Does a stack of five dielectric layers reflect at every angle up to 90°?

An infinite stack of period 1 has thicknesses d = 0.15, 0.1, 0.05, 0.45 and 0.25 and permittivities ε = 8, 10, 12.5, 8 and 2.5. Let ν be the period over the vacuum wavelength, and λ = (2πν)². Light that has angle θ in vacuum obeys −(p u′)′ = λ w u, with p = 1 and w = ε − sin²θ for TE waves, or p = 1/ε and w = 1 − sin²θ/ε for TM waves. The first gap runs from ν₁ to ν₂. Is any frequency in it for both polarizations and all θ ≤ 90°?

Bounds are rounded outwards (lower ones down, upper ones up). Percentages come from the printed numbers.

As θ grows w falls, so by min–max every edge rises, and only ν₂ at 0° and ν₁ at 90° matter. At 0° the two polarizations have the same bands, so start there with TE. The edges are the two lowest antiperiodic eigenvalues λⱼ = 1/xⱼ, and by Hadamard's theorem the period's transfer matrix has (2 + tr T)/4 = Π(1 − λxⱼ). A layer with r = d/p, m = wd and φ² = λrm multiplies (u, pu′) by [[cos φ, r sin φ/φ], [−λm sin φ/φ, cos φ]]. The running product T is a power series with exact rational coefficients, shown here cut short and rounded:

through layer | r | m | T₁₁ | T₁₂ | T₂₁ | T₂₂
1 | 0.15 | 1.2 | 1 − 0.09λ + 0.00135λ² | 0.15 − 0.0045λ | −1.2λ + 0.036λ² | 1 − 0.09λ + 0.00135λ²
2 | 0.1 | 1 | 1 − 0.26λ + 0.011867λ² | 0.25 − 0.022667λ | −2.2λ + 0.20267λ² | 1 − 0.29λ + 0.013267λ²
3 | 0.05 | 0.625 | 1 − 0.385625λ + 0.026676λ² | 0.3 − 0.041333λ | −2.825λ + 0.40280λ² | 1 − 0.461875λ + 0.032819λ²
4 | 0.45 | 3.6 | 1 − 2.4669λ + 0.97288λ² | 0.75 − 0.61368λ | −6.425λ + 5.0513λ² | 1 − 2.3519λ + 0.95669λ²
5 | 0.25 | 0.625 | 1 − 4.1513λ + 2.4713λ² | 1 − 1.2668λ | −7.05λ + 7.1113λ² | 1 − 2.8988λ + 1.5372λ²

The full, unrounded product has
(2 + tr T)/4 ≈ 1 − 1.7625 λ + 1.00212 λ² − 0.225290 λ³ + 0.0270103 λ⁴ − 0.00201059 λ⁵ + …

The xⱼ are the Green's operator's eigenvalues, all positive, and Newton's identities give its traces sₙ = Σ xⱼⁿ:
s₁ = Σr Σm/4 = 1×7.05/4 = 1.7625
s₂ ≈ 1.7625 s₁ − 1.00212 × 2 ≈ 1.10217
s₃ ≈ 1.7625 s₂ − 1.00212 s₁ + 0.225290 × 3 ≈ 0.852208
s₄ ≈ 1.7625 s₃ − 1.00212 s₂ + 0.225290 s₁ − 0.0270103 × 4 ≈ 0.686542
s₅ ≈ 1.7625 s₄ − 1.00212 s₃ + 0.225290 s₂ − 0.0270103 s₁ + 0.00201059 × 5 ≈ 0.566771

Since x₁ ≤ s₁, ν₁ ≥ 0.119 (Lyapunov, Krein). The ratio sₙ/sₙ₋₁ bounds x₁ from below, being a weighted mean of the xⱼ. Likewise the roots of (s₃ − xs₂)(s₅ − xs₄) = (s₄ − xs₃)² are Ritz values, and bound x₁ and x₂ from below. From these s₂ to s₅, x² − 1.3015x + 0.38343 ≈ 0, so x₁ ≥ 0.85086 and x₂ ≥ 0.450. Each leaves less of s₅ for the other: x₁⁵ + x₂⁵ ≤ s₅, with x₂ ≤ x₁, gives x₁ ≤ 0.88677 and x₂ ≤ 0.656. The exact traces confirm all four. Without rounding, in terms of ν = 1/(2π√x), and ending at other traces, against a true gap of about 0.040055 (uncertified, from the roots of 2 + tr T):

last trace | ν₁ | ν₂ | share of the gap proved
1 | ≥ 0.119 | ≥ 0.169 | none
2 | [0.155, 0.202] | ≥ 0.184 | none
3 | [0.163, 0.181] | ≥ 0.186 | 12.5%
4 | [0.1668, 0.1767] | [0.189, 0.441] | 30.7%
5 | [0.1690, 0.1726] | [0.196, 0.238] | 58.4%
6 | [0.17020, 0.17067] | [0.2066, 0.2137] | 89.7%
7 | [0.170371, 0.170416] | [0.2098, 0.2109] | 98.3%
8 | [0.1703878, 0.1703918] | [0.21036, 0.21051] | 99.8%
9 | [0.1703893, 0.1703897] | [0.210432, 0.210452] | 99.97%

For TM at 90°:

through layer | r | m | T₁₁ | T₁₂ | T₂₁ | T₂₂
1 | 1.2 | 0.13125 | 1 − 0.07875λ + 0.0010336λ² | 1.2 − 0.0315λ | −0.13125λ + 0.0034453λ² | 1 − 0.07875λ + 0.0010336λ²
2 | 1 | 0.09 | 1 − 0.255λ + 0.010329λ² | 2.2 − 0.17925λ | −0.22125λ + 0.017789λ² | 1 − 0.23175λ + 0.0093698λ²
3 | 0.625 | 0.046 | 1 − 0.40766λ + 0.025810λ² | 2.825 − 0.35871λ | −0.26725λ + 0.032920λ² | 1 − 0.347325λ + 0.021466λ²
4 | 3.6 | 0.39375 | 1 − 2.0785λ + 0.74427λ² | 6.425 − 4.4618λ | −0.661λ + 0.47587λ² | 1 − 2.1684λ + 0.75539λ²
5 | 0.625 | 0.15 | 1 − 2.5385λ + 1.1459λ² | 7.05 − 6.1280λ | −0.811λ + 0.82098λ² | 1 − 3.1790λ + 1.5417λ²

The full, unrounded product has
(2 + tr T)/4 ≈ 1 − 1.4293875 λ + 0.6719161 λ² − 0.1257059 λ³ + 0.01257201 λ⁴ − 0.0007814289 λ⁵ + …

s₁ = Σr Σm/4 = 7.05×0.811/4 = 1.4293875
s₂ ≈ 1.4293875 s₁ − 0.6719161 × 2 ≈ 0.6993164
s₃ ≈ 1.4293875 s₂ − 0.6719161 s₁ + 0.1257059 × 3 ≈ 0.4162833
s₄ ≈ 1.4293875 s₃ − 0.6719161 s₂ + 0.1257059 s₁ − 0.01257201 × 4 ≈ 0.2545426
s₅ ≈ 1.4293875 s₄ − 0.6719161 s₃ + 0.1257059 s₂ − 0.01257201 s₁ + 0.0007814289 × 5 ≈ 0.1579776

From these s₂ to s₅, x² − 0.957672x + 0.206087 ≈ 0, so x₁ ≥ 0.63114 and x₂ ≥ 0.326. Then x₁ ≤ 0.68814 and x₂ ≤ 0.566. The exact traces confirm all four. Without rounding, in terms of ν = 1/(2π√x), and ending at other traces, against a true gap of about 0.028383:

last trace | ν₁ | ν₂ | share of the gap proved
1 | ≥ 0.133 | ≥ 0.188 | none
2 | [0.174, 0.228] | ≥ 0.206 | none
3 | [0.184, 0.207] | ≥ 0.207 | none
4 | [0.188, 0.204] | [0.209, 0.592] | 17.6%
5 | [0.1918, 0.2004] | [0.211, 0.279] | 37.3%
6 | [0.1949, 0.1970] | [0.219, 0.231] | 77.5%
7 | [0.19576, 0.19598] | [0.2233, 0.2250] | 96.3%
8 | [0.195849, 0.195871] | [0.22412, 0.22434] | 99.5%
9 | [0.1958574, 0.1958596] | [0.224227, 0.224254] | 99.9%

So ν₁ at 90° lies in [0.1958574, 0.1958596] for TM, and nine traces likewise put it in [0.18120, 0.18121] for TE, against [0.210432, 0.210452] for ν₂ at 0°. Hence 0.1958596 < ν < 0.210432 is in the gap throughout, which is 36% of the gap proved at 0°.